Ising model on the stretched diamond lattice, with J₁, J₂ and J₄′

The infinite stretched diamond lattice has sites (0,0,0), (1,1,1), repeated with periods (2,2,0), (2,−2,0) and (2,0,2), with metric R² = x² + y² + 3z². Each site has a spin σ = ±1, and H = Σ J σᵢσⱼ, counting each pair once, with couplings labelled by symmetry class.

class | R² | example | pairs per site
1 | 5 | (0,0,0) to (1,1,1) | 2
2 | 8 | (0,0,0) to (2,2,0) | 2
4′ | 16 | (0,0,0) to (4,0,0), Δz = 0 | 2

Bound the ground-state energy per site, E₀, for (J₁, J₂, J₄′) = (−5, −1, 2), (3, −1, 1), (3, 1, 2) and (−10, −2, 3).

With spatial averages C = ⟨σᵢσⱼ⟩, the energy per site is E = 2J₁C₁ + 2J₂C₂ + 2J₄′C₄′. An inequality that holds in every state of a small cluster can be averaged over all the cluster's symmetry images. That makes it a linear constraint on these moments in any configuration, periodic or not. Below, a, b, c, … are the values on a cluster's sites, in order, and brackets give the classes of their pairs. Each step adds a constraint that the last optimum violates, and minimizes E again. The steps were picked from a wider search, with the final certificate known.

For (−5, −1, 2), E = −10C₁ − 2C₂ + 4C₄′. Term by term, E ≥ −16 at the moments (C₁, C₂, C₄′) = (1, 1, −1).
On the right triangle a (0,0,0), b (4,0,0), c (2,2,0) [ac, bc in class 2; ab in 4′], ⟨(a+b−c)²⟩ = 3 − 4C₂ + 2C₄′ ≥ 1, as the sum is odd, so L₁ = 1 − 2C₂ + C₄′ ≥ 0. It was −2 at the last optimum; now linear programming gives E ≥ −14 at (1, 0, −1).
On the triangle a (0,0,0), b (2,2,0), c (1,1,1) [ac, bc in 1; ab in 2], (a+b−c)² ≥ 1 gives L₂ = 1 − 2C₁ + C₂ ≥ 0. It was −1; now E ≥ −9 at (1/2, 0, −1).
The certificate is E + 9 = (7/2)L₁ + 5L₂ + (1/2)(1 + C₄′), in which no term is negative. From above, a search of periodic cells suggests σ = −1 only where x + y − z ≡ 0, 1 mod 8 (4-site cell). Per cell 2 of 8, 4 of 8 and 8 of 8 pairs are antiparallel, which matches the optimum, so E₀ = −9.
Relative to the ordering energy (a uniformly random configuration’s energy minus this one’s), 9, the gap went 78%, 56%, 0, and dropping one constraint reopens it to 78% (L₁) or 56% (L₂). As C₁ = 1/2 − (1/4)L₁ − (1/2)L₂ + (1/4)(1 + C₄′), any configuration within ε of E₀ has 1/2 − (1/10)ε ≤ C₁ ≤ 1/2 + (1/2)ε.

For (3, −1, 1), E = 6C₁ − 2C₂ + 2C₄′. With L₁ and L₂, E ≥ −8 at (−1, 0, −1).
On the sites of L₂, (a+b+c)² ≥ 1 gives L₃ = 1 + 2C₁ + C₂ ≥ 0. It was −1; now E ≥ −6 at (−1, 1, 1).
The certificate is E + 6 = 2L₁ + 2L₃ + 2(1 + C₁). Take σ = −1 only where x ≡ 0 mod 2 (2-site cell). Per cell 4 of 4, 0 of 4 and 0 of 4 pairs are antiparallel, which matches the optimum, so E₀ = −6.
Relative to the ordering energy, 6, the gap went 33%, 0, and dropping one constraint reopens it to 67% (L₁) or 33% (L₃). For general couplings the multipliers are 2J₄′ on L₁, 2J₂ + 4J₄′ on L₃ and 2J₁ − 4J₂ − 8J₄′ on (1 + C₁). Varying J₂ alone, the proof holds for −2 ≤ J₂ ≤ −1/2. Above −1/2 the structure is beaten by σ = −1 only where x + y − z ≡ 0, 5 mod 8 (4-site cell), with moments (−1/2, 0, −1).

For (3, 1, 2), E = 6C₁ + 2C₂ + 4C₄′. With L₁ to L₃, E ≥ −7 at (−1/2, 0, −1).
The certificate is E + 7 = (1/2)L₁ + 3L₃ + (7/2)(1 + C₄′). Take σ = −1 only where x + y − z ≡ 0, 5 mod 8 (4-site cell). Per cell 6 of 8, 4 of 8 and 8 of 8 pairs are antiparallel, which matches the optimum, so E₀ = −7.
Relative to the ordering energy, 7, dropping one constraint reopens the gap to 14% (L₁) or 71% (L₃). The simpler choice of σ = −1 only where x ≡ 0 mod 2 (2-site cell) has moments (−1, 1, 1), so the certificate's nonzero term is 1 + C₄′ = 2, and it lies (7/2)·2 = 7 above the lower bound.

For (−10, −2, 3), E = −20C₁ − 4C₂ + 6C₄′. With L₁ to L₃, E ≥ −18 at (1, 1, 1).
The certificate is E + 18 = 6L₁ + 8L₂ + 4(1 − C₁). Take σ = +1 everywhere. Per cell 0 of 4, 0 of 4 and 0 of 4 pairs are antiparallel, which matches the optimum, so E₀ = −18.
Relative to the ordering energy, 18, dropping one constraint reopens the gap to 67% (L₁) or 44% (L₂). For general couplings the multipliers are 2J₄′ on L₁, 2J₂ + 4J₄′ on L₂ and −2J₁ − 4J₂ − 8J₄′ on (1 − C₁). Varying J₄′ alone, the proof holds for 1 ≤ J₄′ ≤ 7/2. Above 7/2 the structure is beaten by σ = −1 only where x + y − z ≡ 0, 1 mod 8 (4-site cell), with moments (1/2, 0, −1).

The searches whose results were kept took 0.8 s.